Frustration among 13 commuting Pauli strings on six qubits

Each site has a spin ½ with Pauli matrices X, Y, Z, and a string is a product of these. Using the relations among its commuting terms, find the lowest eigenvalue E₀ of
  (a) H = −X₁Y₄ − Z₂X₅ − Z₃X₆ + Y₁Z₂Z₃X₄ + X₁Z₂Y₃Z₆ − X₁Z₂X₃Y₆ − Z₁Z₂Z₄X₆ + X₁Y₂Y₅X₆ − Z₁X₃X₄Z₆ + X₁Y₃X₅Z₆ − X₁X₃X₅Y₆ + Y₂Y₄Y₅X₆ − Y₃Y₄X₅Z₆
  (b) H = 4Z₁Z₄ + 4X₂Z₅ + 5Z₃Z₆ + 2X₁X₂Z₃X₄ − 3Z₁Y₂Z₃Y₅ − 5Z₁X₂Y₃Y₆ − 2Y₁Z₂X₄Y₅ − 4Z₁Z₂X₅Z₆ − 2Z₁Z₃Z₄Z₆ − 5Z₂X₃Y₅Y₆ − 3Y₂X₃X₅Y₆ − 3Y₃Z₄Z₅Y₆ + 4X₃Z₄Z₅X₆
  (c) H = 3Z₁Y₄ − 4X₂Y₅ − 2X₃X₆ − 4Z₁X₂Y₄Y₅ − 2X₁X₂Z₄X₆ − 5Z₁Z₂Z₅X₆ + 2Y₂X₃Y₄X₅ − 5X₂Y₃Y₄Y₆ − 5Y₂Y₃Z₅Z₆ − 2Y₂Z₃Z₅Y₆ − 2Z₂Z₃X₅Y₆ − 3Y₂Y₄X₅X₆ − 4Z₃Y₄Y₅Z₆
  (d) H = −Z₁X₄ − 2Z₂X₅ + 2X₃Y₆ + Z₁Y₂X₃Z₅ − 2Z₁Z₂Y₃X₆ − Y₁Y₂Y₄Y₅ − 2X₁Y₃Z₄Z₆ + Z₁Z₃X₅Z₆ − Z₂Z₃X₄Z₆ − Z₂Y₃X₄X₆ − 2X₂X₄Y₅Y₆ + Y₂X₄Z₅Y₆ − 2Y₃X₄X₅X₆

(a) Give each string the sign that H favours: g₁ = X₁Y₄, g₂ = Z₂X₅, g₃ = Z₃X₆, g₄ = −Y₁Z₂Z₃X₄, g₅ = −X₁Z₂Y₃Z₆, g₆ = X₁Z₂X₃Y₆, g₇ = Z₁Z₂Z₄X₆, g₈ = −X₁Y₂Y₅X₆, g₉ = Z₁X₃X₄Z₆, g₁₀ = −X₁Y₃X₅Z₆, g₁₁ = X₁X₃X₅Y₆, g₁₂ = −Y₂Y₄Y₅X₆, g₁₃ = Y₃Y₄X₅Z₆. With the projectors uₖ = (1 − gₖ)/2,
  H = −13 + 2u₁ + 2u₂ + 2u₃ + 2u₄ + 2u₅ + 2u₆ + 2u₇ + 2u₈ + 2u₉ + 2u₁₀ + 2u₁₁ + 2u₁₂ + 2u₁₃.

Where a product is −1, at least one factor is −1. Among the frustrated products are
  g₁g₁₀g₁₃ = (−Y₃Y₄X₅Z₆)(Y₃Y₄X₅Z₆) = −1, so u₁ + u₁₀ + u₁₃ ≥ 1
  g₄g₅g₉ = (−Z₁X₃X₄Z₆)(Z₁X₃X₄Z₆) = −1, so u₄ + u₅ + u₉ ≥ 1
With weights 2 and 2 they add up to 2u₁ + 2u₄ + 2u₅ + 2u₉ + 2u₁₀ + 2u₁₃ ≥ 4. No coefficient exceeds H's, so E₀ ≥ −13 + 4 = −9.

The strings g₁, g₂, g₃, g₄, g₅ and g₈ are independent, so some state has g₁ = g₂ = g₃ = g₅ = g₈ = 1, g₄ = −1. In it
  g₆ = g₃g₅ = 1
  g₇ = −g₁g₃g₄ = 1
  g₉ = −g₄g₅ = 1
  g₁₀ = g₂g₅ = 1
  g₁₁ = g₂g₃g₅ = 1
  g₁₂ = g₁g₈ = 1
  g₁₃ = −g₁g₂g₅ = −1
It pays for g₄ and g₁₃, and has energy −13 + 2 + 2 = −9. The bounds meet, so E₀ = −9.

(b) Let g₁ = −Z₁Z₄, g₂ = −X₂Z₅, g₃ = −Z₃Z₆, g₄ = −X₁X₂Z₃X₄, g₅ = Z₁Y₂Z₃Y₅, g₆ = Z₁X₂Y₃Y₆, g₇ = Y₁Z₂X₄Y₅, g₈ = Z₁Z₂X₅Z₆, g₉ = Z₁Z₃Z₄Z₆, g₁₀ = Z₂X₃Y₅Y₆, g₁₁ = Y₂X₃X₅Y₆, g₁₂ = Y₃Z₄Z₅Y₆, g₁₃ = −X₃Z₄Z₅X₆. Then
  H = −46 + 8u₁ + 8u₂ + 10u₃ + 4u₄ + 6u₅ + 10u₆ + 4u₇ + 8u₈ + 4u₉ + 10u₁₀ + 6u₁₁ + 6u₁₂ + 8u₁₃.

Among the frustrated products are
  g₃g₁₂g₁₃ = (X₃Z₄Z₅X₆)(−X₃Z₄Z₅X₆) = −1, so u₃ + u₁₂ + u₁₃ ≥ 1
  g₄g₅g₇ = (−Y₁Z₂X₄Y₅)(Y₁Z₂X₄Y₅) = −1, so u₄ + u₅ + u₇ ≥ 1
  g₅g₆g₁₀ = (−Z₂X₃Y₅Y₆)(Z₂X₃Y₅Y₆) = −1, so u₅ + u₆ + u₁₀ ≥ 1
  g₂g₆g₉g₁₃ = (−Z₁Y₃Z₅Y₆)(Z₁Z₃Z₄Z₆)(−X₃Z₄Z₅X₆) = (X₃Z₄Z₅X₆)(−X₃Z₄Z₅X₆) = −1, so u₂ + u₆ + u₉ + u₁₃ ≥ 1
  g₃g₆g₈g₁₁ = (Z₁X₂X₃X₆)(Z₁Z₂X₅Z₆)(Y₂X₃X₅Y₆) = (−Y₂X₃X₅Y₆)(Y₂X₃X₅Y₆) = −1, so u₃ + u₆ + u₈ + u₁₁ ≥ 1
  g₈g₉g₁₀g₁₂ = (Z₂Z₃Z₄X₅)(Z₂X₃Y₅Y₆)(Y₃Z₄Z₅Y₆) = (−Y₃Z₄Z₅Y₆)(Y₃Z₄Z₅Y₆) = −1, so u₈ + u₉ + u₁₀ + u₁₂ ≥ 1
With weights 5, 4, 2, 3, 5 and 1 they add up to 3u₂ + 10u₃ + 4u₄ + 6u₅ + 10u₆ + 4u₇ + 6u₈ + 4u₉ + 3u₁₀ + 5u₁₁ + 6u₁₂ + 8u₁₃ ≥ 20, so E₀ ≥ −46 + 20 = −26.

The strings g₁, g₂, g₃, g₄, g₅ and g₆ are independent, so some state has g₁ = g₂ = g₃ = g₄ = g₅ = 1, g₆ = −1. In it
  g₇ = −g₄g₅ = −1
  g₈ = g₂g₃g₅ = 1
  g₉ = g₁g₃ = 1
  g₁₀ = −g₅g₆ = 1
  g₁₁ = −g₂g₅g₆ = 1
  g₁₂ = g₁g₂g₆ = −1
  g₁₃ = −g₁g₂g₃g₆ = 1
It pays for g₆, g₇ and g₁₂, and has energy −46 + 10 + 4 + 6 = −26. The bounds meet, so E₀ = −26.

(c) Let g₁ = −Z₁Y₄, g₂ = X₂Y₅, g₃ = X₃X₆, g₄ = Z₁X₂Y₄Y₅, g₅ = X₁X₂Z₄X₆, g₆ = Z₁Z₂Z₅X₆, g₇ = −Y₂X₃Y₄X₅, g₈ = X₂Y₃Y₄Y₆, g₉ = Y₂Y₃Z₅Z₆, g₁₀ = Y₂Z₃Z₅Y₆, g₁₁ = Z₂Z₃X₅Y₆, g₁₂ = Y₂Y₄X₅X₆, g₁₃ = Z₃Y₄Y₅Z₆. Then
  H = −43 + 6u₁ + 8u₂ + 4u₃ + 8u₄ + 4u₅ + 10u₆ + 4u₇ + 10u₈ + 10u₉ + 4u₁₀ + 4u₁₁ + 6u₁₂ + 8u₁₃.

Among the frustrated products are
  g₁g₂g₄ = (−Z₁X₂Y₄Y₅)(Z₁X₂Y₄Y₅) = −1, so u₁ + u₂ + u₄ ≥ 1
  g₂g₁₀g₁₁ = (−Z₂Z₃X₅Y₆)(Z₂Z₃X₅Y₆) = −1, so u₂ + u₁₀ + u₁₁ ≥ 1
  g₃g₇g₁₂ = (−Y₂Y₄X₅X₆)(Y₂Y₄X₅X₆) = −1, so u₃ + u₇ + u₁₂ ≥ 1
With weights 6, 2 and 4 they add up to 6u₁ + 8u₂ + 4u₃ + 6u₄ + 4u₇ + 2u₁₀ + 2u₁₁ + 4u₁₂ ≥ 12, so E₀ ≥ −43 + 12 = −31.

The strings g₁, g₂, g₃, g₅, g₆ and g₈ are independent, so some state has g₁ = g₃ = g₅ = g₆ = g₈ = 1, g₂ = −1. In it
  g₄ = −g₁g₂ = 1
  g₇ = g₁g₂g₃g₆ = −1
  g₉ = g₁g₆g₈ = 1
  g₁₀ = g₁g₃g₆g₈ = 1
  g₁₁ = −g₁g₂g₃g₆g₈ = 1
  g₁₂ = −g₁g₂g₆ = 1
  g₁₃ = −g₂g₃g₈ = 1
It pays for g₂ and g₇, and has energy −43 + 8 + 4 = −31. The bounds meet, so E₀ = −31.

(d) Let g₁ = Z₁X₄, g₂ = Z₂X₅, g₃ = −X₃Y₆, g₄ = −Z₁Y₂X₃Z₅, g₅ = Z₁Z₂Y₃X₆, g₆ = Y₁Y₂Y₄Y₅, g₇ = X₁Y₃Z₄Z₆, g₈ = −Z₁Z₃X₅Z₆, g₉ = Z₂Z₃X₄Z₆, g₁₀ = Z₂Y₃X₄X₆, g₁₁ = X₂X₄Y₅Y₆, g₁₂ = −Y₂X₄Z₅Y₆, g₁₃ = Y₃X₄X₅X₆. Then
  H = −19 + 2u₁ + 4u₂ + 4u₃ + 2u₄ + 4u₅ + 2u₆ + 4u₇ + 2u₈ + 2u₉ + 2u₁₀ + 4u₁₁ + 2u₁₂ + 4u₁₃.

Among the frustrated products are
  g₃g₉g₁₀ = (−Z₂Y₃X₄X₆)(Z₂Y₃X₄X₆) = −1, so u₃ + u₉ + u₁₀ ≥ 1
  g₁g₃g₄g₁₂ = (−Z₁X₃X₄Y₆)(−Z₁Y₂X₃Z₅)(−Y₂X₄Z₅Y₆) = (Y₂X₄Z₅Y₆)(−Y₂X₄Z₅Y₆) = −1, so u₁ + u₃ + u₄ + u₁₂ ≥ 1
  g₅g₆g₇g₁₁ = (−X₁X₂Y₃Y₄Y₅X₆)(X₁Y₃Z₄Z₆)(X₂X₄Y₅Y₆) = (−X₂X₄Y₅Y₆)(X₂X₄Y₅Y₆) = −1, so u₅ + u₆ + u₇ + u₁₁ ≥ 1
With weights 2, 2 and 2 they add up to 2u₁ + 4u₃ + 2u₄ + 2u₅ + 2u₆ + 2u₇ + 2u₉ + 2u₁₀ + 2u₁₁ + 2u₁₂ ≥ 6, so E₀ ≥ −19 + 6 = −13.

The strings g₁, g₂, g₃, g₄, g₅ and g₆ are independent, so some state has g₁ = g₂ = g₃ = g₅ = 1, g₄ = g₆ = −1. In it
  g₇ = g₁g₂g₃g₄g₅g₆ = 1
  g₈ = g₂g₃g₅ = 1
  g₉ = −g₁g₃g₅ = −1
  g₁₀ = g₁g₅ = 1
  g₁₁ = −g₁g₂g₃g₄ = 1
  g₁₂ = −g₁g₃g₄ = 1
  g₁₃ = g₁g₂g₅ = 1
It pays for g₄, g₆ and g₉, and has energy −19 + 2 + 2 + 2 = −13. The bounds meet, so E₀ = −13.